Inner projections for two particles on a sphere, with dipolar repulsion

Two spin-½ fermions on the surface of a sphere in ℝ³ have H = −½(∇₁² + ∇₂²) + V, with V = 0.8/r³ along the chord r, for unit radius. E is the lowest level of symmetry ¹P°, whose states are functions of r times z₁ + z₂.

Bounds are rounded outwards (lower ones down, upper ones up). Gaps come from the printed numbers.

Write the state as f(r) times the free state with orbital momenta 0 and 1. On f, H = 1 + K + V, and means ⟨…⟩ have the weight r(4 − r²) on [0, 2]. Here Krᵏ = ¼k(k + 4) rᵏ − k² rᵏ⁻², so Kr = −1/r + (5/4)r and Kr² = −4 + 3r². Its levels are 0, 3, 8, … ⟨Krᵏ⟩ = 0 and ⟨r⟩ = 16/15 give ⟨r⁻¹⟩ = 4/3, ⟨r²⟩ = 4/3, ⟨r³⟩ = 64/35, ⟨r⁴⟩ = 8/3, ⟨r⁵⟩ = 256/63, ⟨r⁶⟩ = 32/5 and ⟨r⁷⟩ = 1024/99.

Schwarz's inequality gives V ≥ |g⟩⟨g|/⟨g²/V⟩ for any g. Choosing g = (K − ε)f makes this weaker repulsion solvable: it lifts as many of K's levels above ε as the quadratic form G = ⟨fg⟩ + ⟨g²/V⟩ has negative directions. Try f = 1, with Kf = 0 and 1/V = r³/0.8:
⟨r³f²⟩ = ⟨r³⟩ = 64/35.
So G = (16/7)ε² − ε, negative from 0 to 0.438. Hence E − 1 ≥ 0.437.

At ε = 1.14, one level must be lifted:
f = 1 − 6.3r + 0.081r²
g = 6.3/r − 1.464 − 0.693r + 0.15066r²
⟨fg⟩ ≈ ⟨6.3/r − 41.154 + 9.0405r + 4.398r² − 1.0053r³ + 0.012203r⁴⟩ ≈ −19.053
⟨g²/V⟩ ≈ ⟨49.613r − 23.058r² − 8.2356r³ + 4.9093r⁴ + 0.048896r⁵ − 0.26102r⁶ + 0.028373r⁷⟩ ≈ 19.030.
G ≈ −0.023 < 0, so E − 1 ≥ 1.14. Bazley's projection on 1, 2, 4, 8 and 16 of K's eigenfunctions gives 0.437, 0.822, 1.093, 1.1510 and 1.154361.

Building f from the first n of 1, r, r², …, with Rayleigh–Ritz in r, r², r³, …, encloses E − 1. Gaps are relative to V's shift of this level, about 1.15.
n | lower | upper | gap | time
2 | 1.140 | 1.209 | 6.0% | 10 ms
3 | 1.140 | 1.169 | 2.5% | 10 ms
4 | 1.144 | 1.157 | 1.1% | 20 ms
6 | 1.1528 | 1.1548 | 0.17% | 30 ms
8 | 1.15435 | 1.15465 | 0.026% | 40 ms
12 | 1.154436 | 1.154460 | 0.0021% | 60 ms
16 | 1.1544520 | 1.1544542 | 0.00019% | 0.10 s
24 | 1.154453520 | 1.154453565 | 3.9×10⁻⁶% | 0.27 s
So 2.154453520 ≤ E ≤ 2.154453565.